The anatomy of a DQG certificate for the vinylamine radical cation (H₂CCHNH₂⁺), (7e, 7o)

The model geometry is planar Cs, with these bond lengths in Å: C1–C2 1.41; C2–N 1.31; C1–H1 1.09; C1–H2 1.09; C2–H3 1.09; N–H4 1.02; N–H5 1.02. Angles: N–C2–C1 123°, H3–C2–C1 120°, H1–C1–C2 122°, H2–C1–C2 120°, H4–N–C2 121°, H5–N–C2 122°. Dihedrals: N–C2–C1–H1 0°, H4–N–C2–C1 180°. H is the Coulomb Hamiltonian of 7 electrons in the 7 natural orbitals of a ²A″ CASSCF/cc-pVDZ solution, with 8 inner orbitals (8 a′) kept full. This finite model is defined by its integrals in double precision, and its lower bounds say nothing about the continuum.

Orbitals (Cs labels; main atomic weights):
1 (a′): σ(C1–H2); C1 2p 37%, H2 1s 36%
2 (a′): σ(N–H4); N 2p 45%, H4 1s 31%
3 (a″): π(C2–N); N 2p 61%, C2 2p 34%
4 (a″): mixed π; C1 2p 72%, N 2p 20%
5 (a″): π*(C1–C2, C2–N); C2 2p 51%, C1 2p 19%, non-valence 12%
6 (a′): σ*(N–H4); H4 1s 58%, N 2p 21%
7 (a′): σ*(C1–H2); H2 1s 55%, C1 2p 22%

The determinant Φ with occupations |2221000⟩ and unpaired spins up lies at −132.8255 hartree. E is H's lowest doublet eigenvalue, in millihartree (mEh) from there, and −E will be called the correlation energy. Which spin and symmetry blocks of the D, Q and G conditions carry the lower bound, and which squares hold its slack?

Energy bounds are rounded outwards (lower ones down, upper ones up). The gaps and percentages that follow come from the printed numbers, except the channels' shares in Φ and Ψ, which are rounded to add up to 100%.

⟨H⟩ is linear in the one- and two-electron density matrices (the moments), so its minimum under conditions that every state obeys is a lower bound, here certified in interval arithmetic. The minimizing moments are called the optimum. With annihilators a, occupations n = a†a and their total N, ⟨B†B⟩ ≥ 0 for any linear combination B of monomials aa (D), a†a† (Q) or a†a (G). For aaa (T1) or a†aa (T2), the three-electron terms cancel in ⟨B†B + BB†⟩ ≥ 0. T2′ is ⟨B†B + CC†⟩ ≥ 0, where C is of type a†aa and B adds single annihilators to it. The moments are averaged over the doublet (Φ's and Ψ's below, too), and obey the sum rules ⟨S²⟩ = 3/4 and ⟨X(N − 7)⟩ = 0 for X = 1 or a†a. So the 7 electrons form 15/2 singlet and 27/2 triplet pairs, as do the 7 holes. The singlet operators are P(p,q) = (a_p↑a_q↓ + a_q↑a_p↓)/√2, P(p,p) = a_p↑a_p↓ and C(p,q) = (a†_p↑a_q↑ + a†_p↓a_q↓)/√2, and the triplets are represented by R(p,q) = a_p↑a_q↑ and M(p,q) = a†_p↑a_q↓. Each condition thus splits into a singlet and a triplet channel, which are matrices with a row for each operator.

Full CI (392 ²A″ functions) gives a state Ψ with the leading weights |2221000⟩ 0.949, |2211100⟩ 0.012, |2201200⟩ 0.011, |0221002⟩ 0.0059, |2021020⟩ 0.0056, |2202100⟩ 0.0045 and occupations 1.982, 1.981, 1.950, 1.004, 0.046, 0.019, 0.018. Ψ proves E ≤ −70.3042 and is numerically exact, so a lower bound's gap to that is its own slack. DQG gives E ≥ −79.91 in 0.2 s, a gap of 9.6058 mEh, or 14% of the correlation energy.

The multipliers found write H − L = Σ w B†B, with L the bound and w ≥ 0 in mEh, up to the sum rules and the spin average. So in Φ the squares add up to −L = 79.91 mEh. These are the largest, with the leading terms of each normalized B (all such details are uncertified).
block | terms of B that annihilate Φ | its other terms | w | ⟨B†B⟩ in Φ | product
G singlet A′ | 0.40 C(7,7) − 0.38 C(6,6) + 0.29 C(2,6) + … | 0.34 C(1,1) − 0.33 C(2,2) + 0.17 C(4,4) − 0.10 C(3,3) − 0.07 C(4,3) + … | 1822 | 0.0089 | 16.2
G singlet A′ | 0.87 C(2,6) + 0.25 C(1,6) − 0.18 C(1,7) + … | 0.16 C(2,2) − 0.11 C(1,1) + 0.08 C(6,2) + 0.06 C(5,3) − 0.05 C(4,4) + … | 1048 | 0.012 | 12.6
G triplet A′ | 0.83 M(1,7) − 0.29 M(2,7) + 0.22 M(1,6) + … | −0.08 M(7,1) − 0.04 M(5,4) − 0.03 M(4,4) + 0.03 M(7,2) − 0.02 M(6,1) + … | 862 | 0.0092 | 7.93
G triplet A′ | 0.67 M(2,6) − 0.43 M(6,6) − 0.36 M(1,7) + … | −0.07 M(6,2) + 0.05 M(4,4) − 0.04 M(5,3) + 0.03 M(7,1) + 0.03 M(4,3) + … | 816 | 0.0093 | 7.59
That is 55% of the sum.

In Ψ they add up to the gap, and the bound would be exact if every B annihilated Ψ. These are the largest there.
block | terms of B that annihilate Φ | its other terms | w | ⟨B†B⟩ in Ψ | product
G singlet A″ | 0.64 C(1,4) − 0.55 C(4,7) + 0.27 C(7,5) + … | 0.06 C(7,4) − 0.05 C(4,1) + 0.01 C(4,2) + 0.01 C(6,4) + … | 147 | 0.0053 | 0.779
G singlet A′ | 0.40 C(7,7) − 0.38 C(6,6) + 0.29 C(2,6) + … | 0.34 C(1,1) − 0.33 C(2,2) + 0.17 C(4,4) − 0.10 C(3,3) − 0.07 C(4,3) + … | 1822 | 0.00042 | 0.765
D singlet A′ | 0.88 P(3,5) − 0.27 P(6,6) − 0.23 P(7,7) + … | 0.03 P(3,4) − 0.02 P(1,1) − 0.02 P(2,2) + 0.02 P(3,3) | 241 | 0.0026 | 0.627
G singlet A″ | 0.54 C(5,6) − 0.40 C(4,6) + 0.38 C(3,2) + … | none above 0.01 | 251 | 0.0025 | 0.628
That is 29% of the sum.

Each channel's share of those two sums, over all its squares before rounding, and the bound without it:
channel | rows | in Φ | in Ψ | E ≥ without it | factor on the gap
D singlet | 28 | 6% | 14% | −85.72 | ×1.60
D triplet | 21 | < 1% | 8% | −80.82 | ×1.09
Q singlet | 28 | 10% | 9% | −85.33 | ×1.56
Q triplet | 21 | < 1% | < 1% | −79.91 | ×1.00
G singlet | 49 | 51% | 44% | −469 | ×41.5
G triplet | 49 | 33% | 25% | −90.7 | ×2.12

Without the G singlet, the optimum violates G, for example on orbitals 2 [σ(N–H4)], 3 [π(C2–N)], 4 [mixed π] and 6 [σ*(N–H4)]. Take B₁ = a†₃↑a₆↑, B₂ = a†₄↑a₂↑ and B₃ = a†₄↑a₆↑.
rounded mean of | Ψ | optimum
B₁†B₁ = (1−n₃↑)n₆↑ = n₆↑ − n₃↑n₆↑ | 0.001 | 0.242
B₂†B₂ = n₂↑(1−n₄↑) = n₂↑ − n₂↑n₄↑ | 0.493 | 0.179
B₃†B₃ = (1−n₄↑)n₆↑ = n₆↑ − n₄↑n₆↑ | 0.005 | 0.083
B₁†B₂ = a†₆↑a₃↑a†₄↑a₂↑ = a†₄↑a†₆↑a₃↑a₂↑ | −0.005 | 0.094
B₁†B₃ = −n₆↑a†₄↑a₃↑ | 0.000 | 0.153
B₂†B₃ = (1 − n₄↑)a†₂↑a₆↑ | 0.003 | −0.152
For B = B₁ − B₂ − B₃, the last column gives ⟨B†B⟩ = 0.242 + 0.179 + 0.083 − 2×0.094 − 2×0.153 − 2×0.152 = −0.294, against 0.515 in Ψ.

Without the G triplet, the optimum violates G, for example on orbitals 3 [π(C2–N)], 4 [mixed π] and 5 [π*(C1–C2, C2–N)]. Take B₁ = a†₅↑a₃↓, B₂ = a†₄↑a₄↓ and B₃ = a†₃↑a₅↓.
rounded mean of | Ψ | optimum
B₁†B₁ = n₃↓(1−n₅↑) = n₃↓ − n₃↓n₅↑ | 0.971 | 0.972
B₂†B₂ = (1−n₄↑)n₄↓ = n₄↓ − n₄↑n₄↓ | 0.496 | 0.498
B₃†B₃ = (1−n₃↑)n₅↓ = n₅↓ − n₃↑n₅↓ | 0.019 | 0.020
B₁†B₂ = a†₃↓a₅↑a†₄↑a₄↓ = −a†₃↓a†₄↑a₅↑a₄↓ | −0.050 | −0.074
B₁†B₃ = a†₃↓a₅↑a†₃↑a₅↓ = −a†₃↑a†₃↓a₅↓a₅↑ | 0.106 | 0.140
B₂†B₃ = a†₄↓a₄↑a†₃↑a₅↓ = −a†₃↑a†₄↓a₅↓a₄↑ | −0.050 | −0.074
For B = B₁ − B₂ − 6B₃, the last column gives ⟨B†B⟩ = 0.972 + 0.498 + 36×0.020 + 2×0.074 − 12×0.140 − 12×0.074 = −0.230, against 0.379 in Ψ.

Without the D singlet, the optimum violates D, for example on orbitals 4 [mixed π] and 5 [π*(C1–C2, C2–N)]. Take B₁ = a₅↓a₅↑ and B₂ = a₄↓a₄↑.
rounded mean of | Ψ | optimum
B₁†B₁ = n₅↑n₅↓ | 0.012 | 0.025
B₂†B₂ = n₄↑n₄↓ | 0.006 | 0.020
B₁†B₂ = a†₅↑a†₅↓a₄↓a₄↑ | 0.000 | −0.069
In the last column the cross term's size exceeds the Cauchy–Schwarz limit √(0.025×0.020) = 0.022. For B = B₁ + B₂, ⟨B†B⟩ = 0.025 + 0.020 − 2×0.069 = −0.093, against 0.018 in Ψ.

Without the Q singlet, the optimum violates Q, for example on orbitals 3 [π(C2–N)] and 4 [mixed π]. Take B₁ = a†₃↑a†₃↓ and B₂ = a†₄↑a†₄↓.
rounded mean of | Ψ | optimum
B₁†B₁ = (1−n₃↑)(1−n₃↓) = 1 − n₃↑ − n₃↓ + n₃↑n₃↓ | 0.016 | 0.016
B₂†B₂ = (1−n₄↑)(1−n₄↓) = 1 − n₄↑ − n₄↓ + n₄↑n₄↓ | 0.002 | −0.006
B₁†B₂ = a₃↓a₃↑a†₄↑a†₄↓ = a†₄↑a†₄↓a₃↓a₃↑ | −0.001 | −0.062
The last column's −0.006 for B₂ is already impossible, and the cross term makes it worse. For B = B₁ + B₂, ⟨B†B⟩ = 0.016 − 0.006 − 2×0.062 = −0.114, against 0.016 in Ψ.

Without the D triplet, the optimum violates D, for example on orbitals 1 [σ(C1–H2)], 3 [π(C2–N)], 5 [π*(C1–C2, C2–N)] and 7 [σ*(C1–H2)]. Take B₁ = a₅↑a₃↑ and B₂ = a₇↑a₁↑.
rounded mean of | Ψ | optimum
B₁†B₁ = n₃↑n₅↑ | 0.0056 | 0.0023
B₂†B₂ = n₁↑n₇↑ | 0.0016 | −0.0003
B₁†B₂ = a†₃↑a†₅↑a₇↑a₁↑ | 0.0001 | 0.0020
The last column's −0.0003 for B₂ is already impossible, and the cross term makes it worse. For B = B₁ − B₂, ⟨B†B⟩ = 0.0023 − 0.0003 − 2×0.0020 = −0.0020, against 0.0070 in Ψ.

Dropping a single symmetry block of G gives these lower bounds, and factors on the gap.
symmetry | rows | singlet | triplet
A′ | 25 | −466 (×41.2) | −90.7 (×2.12)
A″ | 24 | −82.44 (×1.26) | −79.93 (×1.00)

Adding three-index channels to DQG, one at a time:
added | rows | E ≥ | gap closed | seconds
T1 doublet | 112 | −72.58 | 76% | 0.3
T1 quartet | 35 | −78.46 | 15% | 0.2
T2′ doublet | 350 | −70.5018 | 98% | 1.6
T2′ quartet | 147 | −74.24 | 59% | 0.3
all four | 644 | −70.4867 | 98% | 2.0